Free energy of the Ising antiferromagnet in a field on a two-dimensional net with coordination 5, 6 and 7

The infinite net has sites A, B and C in each cell (x,y). The bonds are A–B, A–B(0,−1), A–B(0,1), A–C, A–C(0,−1), B–B(0,1), B–C(1,0), B–C(1,−1), C–C(0,1) and their translates, where a bare letter means cell 0. Each site has a spin + or −, and δᵢⱼ is 1 for equal spins and 0 otherwise, while uᵢ is 1 for + and 0 for −. The Boltzmann weight has a factor (2/3)^δᵢⱼ for each bond and 5^uᵢ for each site. Up to a shift of the energy's zero, that is H = −ΣJσᵢσⱼ − hΣσᵢ with βJ = −0.203 and βh = 0.805. Z sums these weights on a box of N sites with free boundaries. Bound p = lim (ln Z)/N, which is −βf per site.

Bounds are rounded outwards (lower ones down, upper ones up). Gaps and percentages come from the printed numbers.

Give the states +, − independent probabilities (3/4, 1/4) on A; (5/8, 3/8) on B; (2/3, 1/3) on C. By Gibbs–Bogoliubov, p is at least any state's entropy plus its mean log weight, here 0.6201 + 1.6748 ln(2/3) + (49/72) ln 5, so p ≥ 1.0363.

Order the sites by y, then x, then letter, and write the weight as a product of one factor W per site, which depends on that site and on a few earlier ones, its shield. Summing over the last site turns its W into a number R(shield), and so on backwards, so each site multiplies Z by between min R and max R. Moving a positive factor from some sites in one W to their translates in another leaves p unchanged, and can make R more even. Each site is numbered 0, and its shield 1, 2, … is the first k of its list, but always includes those before the semicolon, with which it interacts.
A: C(0,−1), B(0,−1); C(1,−1), B(−1,0), A(0,−1), A(−1,0), B(1,−1), C(−1,0), C(2,−1), A(1,−1)
B: A, C(1,−1), B(0,−1), A(0,−1); B(−1,0), B(1,−1), C(0,−1), C(2,−1), A(−1,0), A(1,−1)
C: A, B(−1,0), C(0,−1); B, A(−1,0), C(−1,0), C(1,−1), B(−2,0), A(−2,0), B(1,−1)

With nothing moved, only the sites that interact with site 0 matter.
A: W = (2/3)^(δ₀₁ + δ₀₂) · 5^u₀, so R(++) = 20/9 + 1 = 29/9, R(+−) = R(−+) = 10/3 + 2/3 = 4, R(−−) = 5 + 4/9 = 49/9.
B: W = (2/3)^(δ₀₁ + δ₀₂ + δ₀₃ + δ₀₄) · 5^u₀, so R(++++) = 80/81 + 1 = 161/81, R(+++−) = R(++−+) = R(+−++) = R(−+++) = 40/27 + 2/3 = 58/27, R(+−−−) = R(−+−−) = R(−−+−) = R(−−−+) = 10/3 + 8/27 = 98/27, R(−−−−) = 5 + 16/81 = 421/81, and otherwise R = 8/3.
C: W = (2/3)^(δ₀₁ + δ₀₂ + δ₀₃) · 5^u₀, so R(+++) = 40/27 + 1 = 67/27, R(++−) = R(+−+) = R(−++) = 20/9 + 2/3 = 26/9, R(+−−) = R(−+−) = R(−−+) = 10/3 + 4/9 = 34/9, R(−−−) = 5 + 8/27 = 143/27.
Hence 29/9 × 161/81 × 67/27 ≤ e^(3p) ≤ 49/9 × 421/81 × 143/27, and 0.921 ≤ p ≤ 1.670.

At k = 2, move factors from 2 of A to 0 of B; 1 of B to 0 of A; 4 of B to 0 of A; 3 of B to 0 of B; 1 of C to 0 of A; 2 of C to 0 of B and 3 of C to 0 of C.
A: W = (2/3)^(δ₀₁ + δ₀₂) · 5^u₀ · (8/7)^u₂ · (4/5)^(3u₀), so R(++) = 1.300 + 1.143 = 2.443, R(+−) = 1.7067 + 0.6667 ≈ 2.373, R(−+) = 1.950 + 0.762 = 2.712, R(−−) = 2.560 + 0.444 = 3.004.
B: W = (2/3)^(δ₀₁ + δ₀₂ + δ₀₃ + δ₀₄) · 5^u₀ · (7/8)^u₀ · (5/4)^(−2u₀ + u₁ + u₃ + u₄), so R(++++) = 1.080 + 1.953 = 3.033, R(+++−) = R(++−+) = R(−+++) = 2.338, R(++−−) = R(−++−) = R(−+−+) = 1.5556 + 0.5556 ≈ 2.111, R(+−++) = 2.922, R(+−+−) = R(+−−+) = R(−−++) = 2.639, R(+−−−) = R(−−+−) = R(−−−+) = 2.704, R(−+−−) = 2.163, R(−−−−) = 2.998.
C: W = (2/3)^(δ₀₁ + δ₀₂ + δ₀₃) · 5^u₀ · (5/4)^(−u₀ + u₁ + u₂ + u₃), so R(+++) = 2.315 + 1.953 = 4.268, R(++−) = R(+−+) = R(−++) = 2.77778 + 1.04167 ≈ 3.819, R(+−−) = R(−+−) = R(−−+) = 3.333 + 0.556 = 3.889, R(−−−) = 4.000 + 0.296 = 4.296.
Hence, rounding outwards, 2.373 × 2.111 × 3.819 ≤ e^(3p) ≤ 3.005 × 3.034 × 4.297, and 0.983 ≤ p ≤ 1.223.

Next, arbitrary moved factors are optimized for each side separately, the lower one by a local search. The upper bound is then the Markov entropy decomposition, which replaces the entropy per site by that of a site given its shield. Gaps are relative to Δ = p − 0.8897, the gain over uniformly random states, which is 0.186 at the midpoint of the best bounds.
k | shield states | p ≥ | p ≤ | gap/Δ | time
2 | 28 | 1.058 | 1.111 | 28% | 0.1 s
3 | 32 | 1.060 | 1.099 | 21% | 0.1 s
4 | 48 | 1.065 | 1.087 | 12% | 0.2 s
5 | 96 | 1.0716 | 1.0787 | 3.8% | 0.2 s
6 | 192 | 1.0744 | 1.0776 | 1.7% | 0.2 s
7 | 384 | 1.0753 | 1.0768 | 0.81% | 0.4 s
8 | 768 | 1.0755 | 1.0767 | 0.65% | 0.9 s
9 | 1,536 | 1.07569 | 1.07639 | 0.38% | 3 s
10 | 3,072 | 1.07594 | 1.07607 | 0.070% | 13 s

Adding A(1,−1) for A, A(1,−1) for B and B(1,−1) for C at k = 10 divides the gap by 5.4, while adding C(−1,0) for A, C(2,−1) for B and B(−2,0) for C at k = 8 removes 20% of it. The Bethe approximation, 1.0829, lies 3.7% of Δ above the best upper bound. At k = 7, the upper bound is 1.670 with nothing moved, 1.1697 with one-site factors, 1.0787 with pairs, 1.0769 with triples and 1.0768 with four-site factors, as with all factors.

The local distribution that attains the k = 10 upper bound has, uncertified, ⟨δᵢⱼ⟩ = 0.491 and ⟨uᵢ⟩ = 0.667, against 0.558 and 0.681 in the product state. With the weight 5^(uᵢ) changed to w^(uᵢ), the bounds on p are these.
w | product state ≥ | k = 7 ≥ | k = 7 ≤
2 | 0.459 | 0.5066 | 0.5091
3 | 0.703 | 0.7476 | 0.7497
4 | 0.887 | 0.9289 | 0.9306
5 | 1.036 | 1.0753 | 1.0768
6 | 1.162 | 1.1987 | 1.2000
8 | 1.367 | 1.40025 | 1.40113
15 | 1.844 | 1.86832 | 1.86871